Three protons and four neutrons in the 0g9/2 shell with a quadrupole force: bounds on the lowest I = 35/2, T = 1/2 level

Three protons and four neutrons occupy one j = 9/2 orbit, a finite basis of 20 states. In MeV,
H = −n₀ − 0.88 n₁ − 0.65 n₂ − 0.35 n₃ − 0.02 n₄ + 0.29 n₅ + 0.48 n₆ + 0.48 n₇ + 0.18 n₈ − 0.55 n₉,
where n_J counts the pairs of angular momentum J = 0, …, 9 (isospin 1 for even J, 0 for odd). The pair energies are those of a pure quadrupole–quadrupole attraction, rounded. Bound E, the lowest of the nine levels with total spin I = 35/2 and isospin T = 1/2.

Bounds are rounded outwards (lower ones down, upper ones up), and the certificate's collected terms down. Gaps and percentages come from the printed numbers.

⟨H⟩ depends only on the mean n_J ≥ 0, so minimizing it under any conditions that every state obeys bounds E from below. There are 7·6/2 = 21 pairs, so E ≥ 21·(−1) = −21. Written as a sum over pairs, T² fixes Y = n₀ + n₂ + n₄ + n₆ + n₈ at T(T + 1)/2 + 3·7·5/8 = 27/2. Likewise I² fixes X = 2 n₁ + 6 n₂ + 12 n₃ + 20 n₄ + 30 n₅ + 42 n₆ + 56 n₇ + 72 n₈ + 90 n₉ at I(I + 1) + 7·5·j(j + 1) = 1295/4 + 3465/4 = 1190. These sum rules give −9.19, at n₀ = 457/72, n₈ = 515/72 and n₉ = 15/2.

The square of the rank-k multipole operator (k = 2, …, 9) can't be negative. Recoupled into pairs, it is G_k = 7 + 2 Σ R_k(J) n_J ≥ 0, with R_k(J) = −10(−1)^J{9/2 9/2 J; 9/2 9/2 k} (a 6j symbol). The isovector one (k ≥ 1) is G′_k = 21 + 2 (Σ_(J even) − 3 Σ_(J odd)) R_k(J) n_J ≥ 0. The SO(5) quasi-spin Casimir gives n₀ = [(7 − v)(19 − v)/4 + t(t + 1) − 3/4]/10 at seniority v and reduced isospin t. State counting allows (v, t) = (5, 1/2) and (7, 1/2), with n₀ = 7/10 and 0, so n₀ ≤ 7/10.

Of these 18 inequalities the minimum violates seven. Each step imposes the violated one that raises the bound most. Only the closest runners-up are named, and bounds come from the unrounded minima.
1. G′₃ = 21 − (6006 n₀ − 13650 n₁ + 2093 n₂ + 1665 n₃ − 2429 n₄ + 8127 n₅ − 1120 n₆ − 4704 n₇ + 2940 n₈ + 5292 n₉)/3003 is −11.9 there. Imposing G′₃ ≥ 0 gives E ≥ −7.44, at n₀ ≈ 4.42, n₁ ≈ 1.58, n₈ ≈ 9.08 and n₉ ≈ 5.92. In its place, G′₁ (which was −22) would give −7.47, G₃ (which was −8.3) would give −7.48 and G₉ (which was −5.7) would give −7.64.
2. G₃ = 7 − (6006 n₀ + 4550 n₁ + 2093 n₂ − 555 n₃ − 2429 n₄ − 2709 n₅ − 1120 n₆ + 1568 n₇ + 2940 n₈ − 1764 n₉)/3003 is −9.6 there. Imposing G₃ ≥ 0 gives E ≥ −6.84, at n₁ ≈ 0.431, n₂ ≈ 5.88, n₄ ≈ 0.591, n₈ ≈ 7.02 and n₉ ≈ 7.07. In its place, n₀ ≤ 7/10 would give −7.06, G₅ (which was −6.9) would give −7.22 and G′₂ (which was −1.2) would give −7.28.
3. G′₁ = 21 − (198 n₀ − 570 n₁ + 174 n₂ − 450 n₃ + 118 n₄ − 234 n₅ + 30 n₆ + 78 n₇ − 90 n₈ + 486 n₉)/99 is −15.9 there. Imposing G′₁ ≥ 0 gives E ≥ −5.17, at n₁ ≈ 1.55, n₂ ≈ 3.00, n₄ ≈ 2.36, n₈ ≈ 8.14 and n₉ ≈ 5.95.
4. G′₂ = 21 + (66 n₀ − 174 n₁ + 43 n₂ − 69 n₃ + n₄ + 57 n₅ − 32 n₆ + 96 n₇ − 12 n₈ − 108 n₉)/33 is −5.62 there. Imposing G′₂ ≥ 0 gives E ≥ −5.07, at n₁ ≈ 0.242, n₂ ≈ 4.09, n₃ ≈ 1.47, n₄ ≈ 0.984, n₈ ≈ 8.43 and n₉ ≈ 5.78.
5. G₄ = 7 + (2574 n₀ + 1534 n₁ + 39 n₂ − 1041 n₃ − 1051 n₄ − 51 n₅ + 984 n₆ + 664 n₇ − 1116 n₈ + 324 n₉)/1287 is −0.44 there. Imposing G₄ ≥ 0 gives E ≥ −5.03, at n₀ ≈ 0.350, n₁ ≈ 0.223, n₂ ≈ 3.49, n₃ ≈ 1.49, n₄ ≈ 1.26, n₈ ≈ 8.40 and n₉ ≈ 5.78.
Now all 18 hold, and G′₃ is no longer tight. For a certificate, subtract the conditions with rounded multipliers, collect terms, and give all 21 pairs the lowest coefficient:
H ≥ H − 0.3571 G₃ − 0.133 G′₁ − 0.04892 G′₂ − 0.09179 G₄ − 0.6776 (Y − 27/2) − 0.01121 (X − 1190)
≥ 15.5249 − 0.9789 n₀ − 0.9786 n₁ − 0.9788 n₂ − 0.9786 n₃ − 0.9787 n₄ − 0.7637 n₅ − 0.7841 n₆ − 0.0462 n₇ − 0.9787 n₈ − 0.9788 n₉
≥ 15.5249 − 21·0.9789 ≥ −5.04. The unrounded certificate, which isn't printed, proves the stronger −5.03.
Leaving out one group at a time, the linear program falls to −7.25 without the G′_k, to −5.93 without the odd-rank G_k and to −5.07 without the even-rank G_k, and can spare seniority.

Trial states in this sector bound E from above. The best I = 35/2, T = 1/2 vector in 32 determinants (9 ms), with n_J ≈ 0.36, 0.48, 1.17, 0.41, 1.58, 0.80, 3.12, 1.64, 7.26, 4.17, gives E ≤ −0.18. (A state of greatest G₂ does as well, to two decimals.) The best vector's excess of 4.86 MeV over −5.04 comes from the certificate's terms (multiplier times value in the unrounded state), led by 0.9327·1.64 for n₇ (31%), 0.133·6.74 for G′₁ (18%), 0.3571·2.47 for G₃ (18%), 0.1948·3.12 for n₆ (13%) and 0.09179·4.65 for G₄ (9%).

For O of the form a†a†a† (T1) or a†a†a (T2), the three-body terms of O†O + OO† ≥ 0 cancel, which leaves 49 matrix conditions on the n_J, of size ≤ 10. Step 5 violates 16, above all T2 at rank 5/2 and isospin 1/2. That one implies 31 n₀ + 27 n₁ + 15 n₂ − 7 n₃ + 19 n₄ + 3 n₅ + 32 n₆ + 118 n₇ − 25 n₈ − 20 n₉ ≥ 0, where step 5 has −243, and this cut alone gives −3.32. With all 49, a minimum (uncertified) has n_J ≈ 0.40, 0.39, 1.85, 0.60, 1.65, 0.51, 2.16, 1.27, 7.43, 4.73.
conditions | E ≥ | gap | time
sum rules | −9.19 | 959% | <1 ms
linear program | −5.03 | 516% | 3 ms
+ T1 | −5.03 | 516% | 20 ms
+ T2 | −1.67 | 159% | 50 ms
Gaps to the upper bound are shares of the 0.94 MeV of binding below 0.76, the mean energy of all T = 1/2 states. So −1.67 ≤ E ≤ −0.18 MeV, with the lower bound from the T2 row, whose own certificate isn't printed.

For 7 nucleons and I = 35/2, each isospin has its own value of Y, and so its own two lower bounds and upper bound:
T | levels | linear program | + T1, T2 | E ≤
1/2 | 9 | −5.03 | −1.67 | −0.18
3/2 | 4 | −3.98 | −0.72 | 0.91
The best trial state has T = 1/2, but these figures don't exclude T = 3/2 as the lowest.